Exactly solvable pieces for the spin-5/2 Heisenberg model on a five-coordinated hexagonal net, J = (1, 1, 1)

Spins 5/2 sit on an infinite five-coordinated hexagonal net. Its 3D cell has six sites (A1 to A6), and A4(−1,−1,−1) is A4 shifted by (−1,−1,−1) cells. Each cell's 15 bonds form three symmetry classes:
class 1, J₁ = 1: A1–A2, A1–A3, A2–A4(−1,−1,−1), A3–A5(0,−1,1), A4–A6, A5–A6(−1,0,0) (making chains)
class 2, J₂ = 1: A1–A6, A2–A5, A3–A4(0,−1,0) (making dimers)
class 3, J₃ = 1: A1–A4, A1–A5, A2–A3(−1,0,−1), A2–A6(−1,0,0), A3–A6, A4–A5(0,0,1) (making chains)
H = Σ J Sᵢ·Sⱼ counts each bond once, with ħ = 1. Bound the ground-state energy per site, e.

Decimal bounds are rounded outwards (lower ones down, upper ones up). Gaps and percentages come from the printed numbers.

Let cₖ be the mean of ⟨S·S⟩ over class k. The classes have 1, 1/2 and 1 bonds per site, so e = c₁ + (1/2)c₂ + c₃. An operator inequality on a small piece, averaged over its symmetry copies, constrains c₁, c₂ and c₃ in any state. Minimizing e under such constraints gives a lower bound. A piece's sites are numbered as listed, and a sum of spins shares its letter with its quantum number.

Single bonds allow −35/4 ≤ c₁, c₂, c₃ ≤ 25/4, so e ≥ −175/8, with the optimum c = (−35/4, −35/4, −35/4).

Stars.
(a) On the five-arm star {A1, A2, A3, A4, A5, A6}, K = S₂+…+S₆ and T = S₁+K give S₁·K = (1/2)T(T+1) − (1/2)K(K+1) − 35/8, with minimum −135/4 at (K, T) = (25/2, 10) (next −125/4 at (23/2, 9), then −115/4 at (21/2, 8)). Its bonds 1–2, 1–3 (class 1), 1–6 (class 2) and 1–4, 1–5 (class 3) give 2c₁ + c₂ + 2c₃ ≥ −135/4, which the last optimum's −175/4 violates.
By (a), e = (1/2)(2c₁ + c₂ + 2c₃) ≥ −135/8, now at c = (−25/4, −35/4, −25/4).

Simplices.
(b) On the triangle {A1, A4, A6}, T = S₁+S₂+S₃ gives S₁·S₂ + S₁·S₃ + S₂·S₃ = (1/2)T(T+1) − 105/8, with minimum −51/4 at T = 1/2 (next −45/4 at 3/2, then −35/4 at 5/2). Its bonds 2–3 (class 1), 1–3 (class 2) and 1–2 (class 3) give c₁ + c₂ + c₃ ≥ −51/4, which the last optimum's −85/4 violates.
The new optimum also rests on a piece of an earlier kind.
(c) On the four-arm star {A1, A2, A3, A4, A5}, K = S₂+S₃+S₄+S₅ and T = S₁+K give S₁·K = (1/2)T(T+1) − (1/2)K(K+1) − 35/8, with minimum −55/2 at (K, T) = (10, 15/2) (next −25 at (9, 13/2), then −45/2 at (8, 11/2)). Its bonds 1–2, 1–3 (class 1) and 1–4, 1–5 (class 3) give 2c₁ + 2c₃ ≥ −55/2, which the last optimum's −25 satisfies.
By (c) and (b), e = (1/4)(2c₁ + 2c₃) + (1/2)(c₁ + c₂ + c₃) ≥ −55/8 − 51/8 = −53/4, now at c = (−25/4, 1, −15/2).

Complete multipartite pieces gain nothing, as c = (−25/4, 1, −15/2) still satisfies the one inequality kept for these pieces: 2c₁ + 2c₃ ≥ −30, from equal weights on the square {A1, A6, A3, A4} (opposite corners first).

Pieces with weighted inner bonds.
(d) On the 5-site piece {A1, A3, A4, A2, A5}, K = S₄+S₅, L = S₂+S₃+K and T = S₁+L give 2S₁·L + S₄·S₅ = T(T+1) − L(L+1) + (1/2)K(K+1) − 35/2, with minimum −195/4 at (K, L, T) = (4, 9, 13/2) and (5, 10, 15/2) (next −191/4 at (3, 8, 11/2)). Its bonds 1–2, 1–4 (class 1), 4–5 (class 2) and 1–3, 1–5 (class 3), counted with their weights, give 4c₁ + c₂ + 4c₃ ≥ −195/4, which the last optimum's −54 violates.
(e) On the 6-site piece {A1, A2, A5, A6, A3, A4}, K = S₂+S₃, L = S₅+S₆, M = S₄+L, N = K+M and T = S₁+N give 14S₁·N + 10S₄·L + 7S₂·S₃ = 7T(T+1) − 7N(N+1) + 5M(M+1) − 5L(L+1) + (7/2)K(K+1) − 665/4, with minimum −1615/4 at (K, L, M, N, T) = (4, 5, 5/2, 13/2, 4), (4, 5, 7/2, 15/2, 5), (5, 5, 5/2, 15/2, 5) and (5, 5, 7/2, 17/2, 6) (next −1587/4 at (3, 5, 5/2, 11/2, 3) and (3, 5, 7/2, 13/2, 4)). Its bonds 1–2, 1–5, 4–6 (class 1), 1–4, 2–3 (class 2) and 1–3, 1–6, 4–5 (class 3), counted with their weights, give 38c₁ + 21c₂ + 38c₃ ≥ −1615/4, which the last optimum's −1003/2 violates.
By (d) and (e), e = (1/23)(4c₁ + c₂ + 4c₃) + (1/46)(38c₁ + 21c₂ + 38c₃) ≥ −195/92 − 1615/184 = −2005/184, now at c = (−25/4, 475/92, −665/92).

Trial states give upper bounds.
Put A2, A3, A4 and A5 down and A1 and A6 up, reversing with each step along the third axis. Then 6 of 6, 0 of 3 and 6 of 6 bonds are antiparallel, so c = (−25/4, 25/4, −25/4) and e ≤ −75/8 = −9.375.
On each antiparallel bond, with i up and j down, now apply exp(−2iθ SˣᵢSʸⱼ), and write s = sin θ, u = cos θ. These gates commute, and a partner of spin S shortens a site's mean spin by u^(2S). Summing 2S over a site's partners gives m = 20. With g = uᵐ⁻¹, a gated bond's ⟨S·S⟩ is multiplied by gᵢgⱼ + s(gᵢ + gⱼ), and any other's by u^(2S) for each partner that its ends don't share:
  c₁ = −(25/4)u³⁸ − (25/2)su¹⁹
  c₂ = (25/4)u²⁰
  c₃ = −(25/4)u³⁸ − (25/2)su¹⁹
At s = 0.06, c ≈ (−6.5608, 6.0286, −6.5608) and e ≤ −10.1073.

Each row keeps the pieces above it, except in the last column. Gaps run from the exact fractions above to the −10.1073 of the gated state, relative to its magnitude.
pieces added | inequalities kept for these pieces (the strongest for each left side) | e ≥ | gap | e ≥ from these and single bonds
single bonds | 6 | −21.8750 | 116% | −21.8750
stars | 13 | −16.8750 | 67% | −16.8750
simplices | 1 | −13.2500 | 31% | −15.1250
complete multipartite pieces | 1 | −13.2500 | 31% | −19.3750
pieces with weighted inner bonds | 354 | −10.8968 | 7.8% | −10.8968
The last column also rests on:
  for simplices, e = (1/2)c₁ + (1/2)c₃ + (1/2)(c₁ + c₂ + c₃) ≥ −35/8 − 35/8 − 51/8 = −121/8
  for complete multipartite pieces, e = (1/2)c₂ + (1/2)(2c₁ + 2c₃) ≥ −35/8 − 15 = −155/8
Of the inequalities kept in all rows together, 363 aren't printed above, as no bound in the table needs them.

So −10.8968 ≤ e ≤ −10.1073. The gated state leaves slack 2.2922 in (d) and 31.7298 in (e). Multiplied by 1/23 and 1/46, that is 13% and 87% of the gap of 0.7895. With e ≤ −10.1073, single bonds and the lettered inequalities force c₁ ≤ 1.286; c₂ ≥ −5.286; c₃ ≤ 1.286.

Varying J₂ alone also uses:
  2c₁ + 2c₂ + 2c₃ ≥ −47/2, from weights 2 (3–4) and 1 (1–3, 1–4, 2–3, 2–4) on the braced square {A3, A4, A1, A6}
  4c₁ + 3c₂ + 4c₃ ≥ −177/4, from weights 3 (3–4) and 2 (1–3, 1–4, 2–3, 2–4) on the braced square {A3, A4, A1, A6}
  12c₁ + 11c₂ + 11c₃ ≥ −265/2, from weights 6 (1–2, 1–3, 1–4, 1–5) and 5 (2–3, 4–5) on the bow tie {A1, A2, A5, A3, A6}
  11c₁ + 11c₂ + 12c₃ ≥ −265/2, from weights 6 (1–2, 1–3, 1–4, 1–5) and 5 (2–3, 4–5) on the bow tie {A1, A2, A5, A4, A6}
The bound is then a broken line:
J₂ | optimal c | e ≥
0 to 1/2 | (−25/4, 25/4, −15/2) | −55/4 + (25/8)J₂
1/2 to 21/19 | (−25/4, 475/92, −665/92) | −310/23 + (475/184)J₂
21/19 to 3/2 | (−281/60, −133/60, −283/60) | −47/5 − (133/120)J₂
3/2 to 44/23 | (−357/76, −169/76, −357/76) | −357/38 − (169/152)J₂
44/23 to 2 | (−13/4, −21/4, −13/4) | −13/2 − (21/8)J₂